Can one electron bind four equal nuclei as an even chain? Bounding the critical charge with a few certificates

An electron moves around these fixed nuclei, whose positions in bohr are R times these (x, y, z):
  1: charge 1 at (0, 0, −1.5)
  2: charge 1 at (0, 0, −0.5)
  3: charge 1 at (0, 0, 0.5)
  4: charge 1 at (0, 0, 1.5)
E(R) is the ground-state energy. In atomic units, without the constant repulsion between the nuclei, H = −∇²/2 + V, where V is the sum over the nuclei of −(charge)/(distance from the nucleus). Write Δ for ∇².

The nuclei repel with an energy C/R, where C, the sum of their inverse distances at R = 1, is just over 4.333. If every nucleus has charge Z ≤ 2 instead, and all distances are divided by Z, the total energy is Z²(E(R) + ZC/R). An atom and bare nuclei far apart have −Z²/2. So the shape is bound only if
  ZC < −R(E(R) + 1/2).
Variational calculations with many Gaussians find the right side largest near R = 2.8, where E ≈ −1.4641 makes it 2.699 (computed). So the condition can be met up to about Z = 0.623. The task is to prove, without a basis set, that the right side is at most K = 2.8 for every R up to 10.

A few values of R are enough. With lengths in units of R, R²H is the kinetic energy plus R times a fixed potential, so R²E(R) is a minimum of linear functions of R. It is therefore concave, and lies above its chords. It is 0 at R = 0. The claim is that it lies above the parabola −R²/2 − KR. If a proved bound E ≥ e puts it above by a margin
  m = R²(1/2 + e) + KR,
call √(2m) that point's radius. The chord between two points R₁ < R₂ stays above the parabola if R₂ − R₁ is at most the sum of their radii, since the tangent from each point touches the parabola one radius away. So it is enough to cover the range from 0 to 10 with intervals of these radii, the last of them centred at 10 or beyond.

The local energy of φ = exp(−S) is
  W = Hφ/φ = V + ΔS/2 − |∇S|²/2.
For any state ψ, integration by parts gives ⟨ψ|H − W|ψ⟩ = ∫|∇ψ − ψ∇φ/φ|²/2 ≥ 0, so E ≥ inf W (Barta's inequality). Here S must be finite inside the region. It may have cusps, but no kink across a surface, which would add a delta function to W. “Proved” means that W ≥ the bound was verified for all configurations by interval arithmetic on boxes, with 1/r as a coordinate far away, and with each pole bounded through its coefficient. Proved bounds on E, and their radii, are rounded down.

Terms that are alike share a coefficient, and are written as sums:
  Σ is over all the nuclei
  Σ_A is over nuclei 1 and 4
  Σ_B is over nuclei 2 and 3
  Σ_K is over the pairs (1, 2) and (4, 3), 1.0R apart
  Σ_L is over the pair (2, 3), 1.0R apart
Inside a sum, a is the electron's distance from the first nucleus and b from the second. So |∇a| = 1 and Δa = 2/a, and c = ∇a·∇b is the cosine of the angle between the directions to the two nuclei. Also r² = x² + y² + z².

Each new term in S comes from a scan of simple ones, with constants sized from the charges and the variational calculation at that R. Every candidate in turn is added, with all the coefficients roughly optimized, and one is picked by how much of the gap to the computed E it closes, with a penalty for its length. The other candidates shown are sampled afterwards, favouring those that gain, but leaving out any that beat it or nearly tie.

Round 1. Try R = 0.8. There E ≈ −3.25 (computed), which would allow a radius of 0.98. With only the terms Σ_A(a) and Σ_B(a), S loses too much of the margin. Try about 40 candidates for another term, including these:
  term | best bound | radius
  ln(0.7 Σ_A(exp(−1.2a)) + Σ_B(exp(−1.2a))) | −3.31 | 0.94
  ln(Σ(1/(5 + a)²)) | −3.47 | 0.82
Keep ln(0.7 Σ_A(exp(−1.2a)) + Σ_B(exp(−1.2a))).
With S = 0.2 Σ_A(a) + 0.13 Σ_B(a) − 1.3 ln(0.7 Σ_A(exp(−1.2a)) + Σ_B(exp(−1.2a))), E ≥ −3.35 is proved.
So m = 0.8²(1/2 − 3.35) + 2.8×0.8 ≈ 0.416, and the radius is at least 0.91, which reaches from 0 to 1.71. The intervals now reach R = 1.71.

Round 2. Step beyond the intervals by about the last radius, and try R = 2.5. There E ≈ −1.578 (computed), which would allow a radius of 0.72. The terms so far give at best −1.653 (computed), which loses too much of the margin. Try about 90 candidates for another term, including these:
  term | best bound | radius
  ln(1.5 Σ_A(exp(−2a)) + Σ_B(exp(−2a))) | −1.606 | 0.42
  ln(Σ(exp(−0.5a))) | −1.618 | 0.16
  ln(5 + r²) | −1.641 | none
Keep ln(1.5 Σ_A(exp(−2a)) + Σ_B(exp(−2a))). That is still too low, so try about 100 candidates for another term, including these:
  term | best bound | radius
  Σ_L(ln(5 + ab)) | −1.6058 | 0.42
  Σ_K(1/(5 + ab)) | −1.6025 | 0.47
  Σ_B(1/(5 + a²)) | −1.6056 | 0.42
  Σ_K(ln(2 + (a − b)²)) | −1.6036 | 0.45
Keep Σ_K(1/(5 + ab)). That is still too low, so try about 80 candidates for another term, including these:
  term | best bound | radius
  ln(Σ(1/(1 + a²))) | −1.6016 | 0.48
  √(5 + r²) | −1.6024 | 0.47
  Σ_B(ln(1 + a)) | −1.5999 | 0.50
Keep Σ_B(ln(1 + a)).
With S = 0.19 Σ_A(a) + 0.092 Σ_B(a) − 1.09 ln(0.7 Σ_A(exp(−1.2a)) + Σ_B(exp(−1.2a))) + 0.15 ln(1.5 Σ_A(exp(−2a)) + Σ_B(exp(−2a))) + 0.9 Σ_K(1/(5 + ab)) + 0.09 Σ_B(ln(1 + a)), E ≥ −1.601 is proved.
So m = 2.5²(1/2 − 1.601) + 2.8×2.5 ≈ 0.119, and the radius is at least 0.48, which reaches from 2.02 to 2.98. That leaves a hole between 1.71 and 2.02.

Round 3. Try R = 1.9, inside the hole. There E ≈ −1.894 (computed), which would allow a radius of 0.76.
With S = 0.16 Σ_A(a) + 0.155 Σ_B(a) − 1.14 ln(0.7 Σ_A(exp(−1.2a)) + Σ_B(exp(−1.2a))) + 0.12 ln(1.5 Σ_A(exp(−2a)) + Σ_B(exp(−2a))) + 0.6 Σ_K(1/(5 + ab)) − 0.04 Σ_B(ln(1 + a)), E ≥ −1.916 is proved.
So m = 1.9²(1/2 − 1.916) + 2.8×1.9 ≈ 0.208, and the radius is at least 0.64, which reaches from 1.26 to 2.54. The intervals now reach R = 2.98.

Round 4. Step beyond the intervals by about the last radius, and try R = 3.5. There E ≈ −1.266 (computed), which would allow a radius of 0.91. The terms so far give at best −1.301 (computed), which loses too much of the margin. Try about 90 candidates for another term, including these:
  term | best bound | radius
  ln(0.7 Σ_A(exp(−0.5a)) + Σ_B(exp(−0.5a))) | −1.288 | 0.54
  Σ_B(ln(5 + a²)) | −1.297 | 0.27
  ln(Σ(exp(−0.8a))) | −1.292 | 0.44
Keep ln(0.7 Σ_A(exp(−0.5a)) + Σ_B(exp(−0.5a))). That is still too low, so try about 80 candidates for another term, including these:
  term | best bound | radius
  ln(2 Σ_A(exp(−0.8a)) + Σ_B(exp(−0.8a))) | −1.2804 | 0.69
  Σ_L(1/(a + b)) | −1.2865 | 0.58
  ln(Σ(a)) | −1.2871 | 0.56
  ln(2 Σ_A(exp(−1.2a)) + Σ_B(exp(−1.2a))) | −1.2831 | 0.64
Keep ln(2 Σ_A(exp(−0.8a)) + Σ_B(exp(−0.8a))).
With S = 0.1 Σ_A(a) + 0.002 Σ_B(a) − 0.616 ln(0.7 Σ_A(exp(−1.2a)) + Σ_B(exp(−1.2a))) + 0.05 ln(1.5 Σ_A(exp(−2a)) + Σ_B(exp(−2a))) − 0.3 Σ_K(1/(5 + ab)) − 0.04 Σ_B(ln(1 + a)) − 1.7 ln(0.7 Σ_A(exp(−0.5a)) + Σ_B(exp(−0.5a))) + 0.4 ln(2 Σ_A(exp(−0.8a)) + Σ_B(exp(−0.8a))), E ≥ −1.282 is proved.
So m = 3.5²(1/2 − 1.282) + 2.8×3.5 ≈ 0.221, and the radius is at least 0.66, which reaches from 2.84 to 4.16. The intervals now reach R = 4.16.

Round 5. Step beyond the intervals by about the last radius, and try R = 4.7. There E ≈ −1.056 (computed), which would allow a radius of 1.3.
With S = −0.07 Σ_A(a) + 0.064 Σ_B(a) − 0.483 ln(0.7 Σ_A(exp(−1.2a)) + Σ_B(exp(−1.2a))) + 0.04 ln(1.5 Σ_A(exp(−2a)) + Σ_B(exp(−2a))) − 1.2 Σ_K(1/(5 + ab)) − 0.4 Σ_B(ln(1 + a)) − 2 ln(0.7 Σ_A(exp(−0.5a)) + Σ_B(exp(−0.5a))) + 0.3 ln(2 Σ_A(exp(−0.8a)) + Σ_B(exp(−0.8a))), E ≥ −1.07 is proved.
So m = 4.7²(1/2 − 1.07) + 2.8×4.7 ≈ 0.569, and the radius is at least 1.06, which reaches from 3.64 to 5.76. The intervals now reach R = 5.76.

Round 6. Step beyond the intervals by about the last radius, and try R = 6.7. There E ≈ −0.879 (computed), which would allow a radius of 1.9.
With S = −0.02 Σ_A(a) + 0.016 Σ_B(a) − 0.49 ln(0.7 Σ_A(exp(−1.2a)) + Σ_B(exp(−1.2a))) + 0.04 ln(1.5 Σ_A(exp(−2a)) + Σ_B(exp(−2a))) − 0.2 Σ_K(1/(5 + ab)) − 0.1 Σ_B(ln(1 + a)) − 1.3 ln(0.7 Σ_A(exp(−0.5a)) + Σ_B(exp(−0.5a))) + 0.1 ln(2 Σ_A(exp(−0.8a)) + Σ_B(exp(−0.8a))), E ≥ −0.887 is proved.
So m = 6.7²(1/2 − 0.887) + 2.8×6.7 ≈ 1.39, and the radius is at least 1.66, which reaches from 5.04 to 8.36. The intervals now reach R = 8.36.

Round 7. The end of the range needs a certificate of its own, so try R = 10. There E ≈ −0.750 (computed), which would allow a radius of 2.4.
With S = 0.02 Σ_A(a) + 0.004 Σ_B(a) − 0.642 ln(0.7 Σ_A(exp(−1.2a)) + Σ_B(exp(−1.2a))) + 0.1 ln(1.5 Σ_A(exp(−2a)) + Σ_B(exp(−2a))) − 0.7 ln(0.7 Σ_A(exp(−0.5a)) + Σ_B(exp(−0.5a))) − 0.1 ln(2 Σ_A(exp(−0.8a)) + Σ_B(exp(−0.8a))), E ≥ −0.753 is proved.
So m = 10²(1/2 − 0.753) + 2.8×10 ≈ 2.70, and the radius is at least 2.32, which reaches from 7.68 to 12.32. The intervals now reach R = 12.32.

These 7 certificates prove E(R) ≥ −1/2 − 2.8/R for all R ≤ 10. So at none of those sizes can one electron bind this shape if 0.647 ≤ Z ≤ 2, where the lower end is just over K/C. In particular, H₄³⁺ is not bound in this shape at any of these sizes.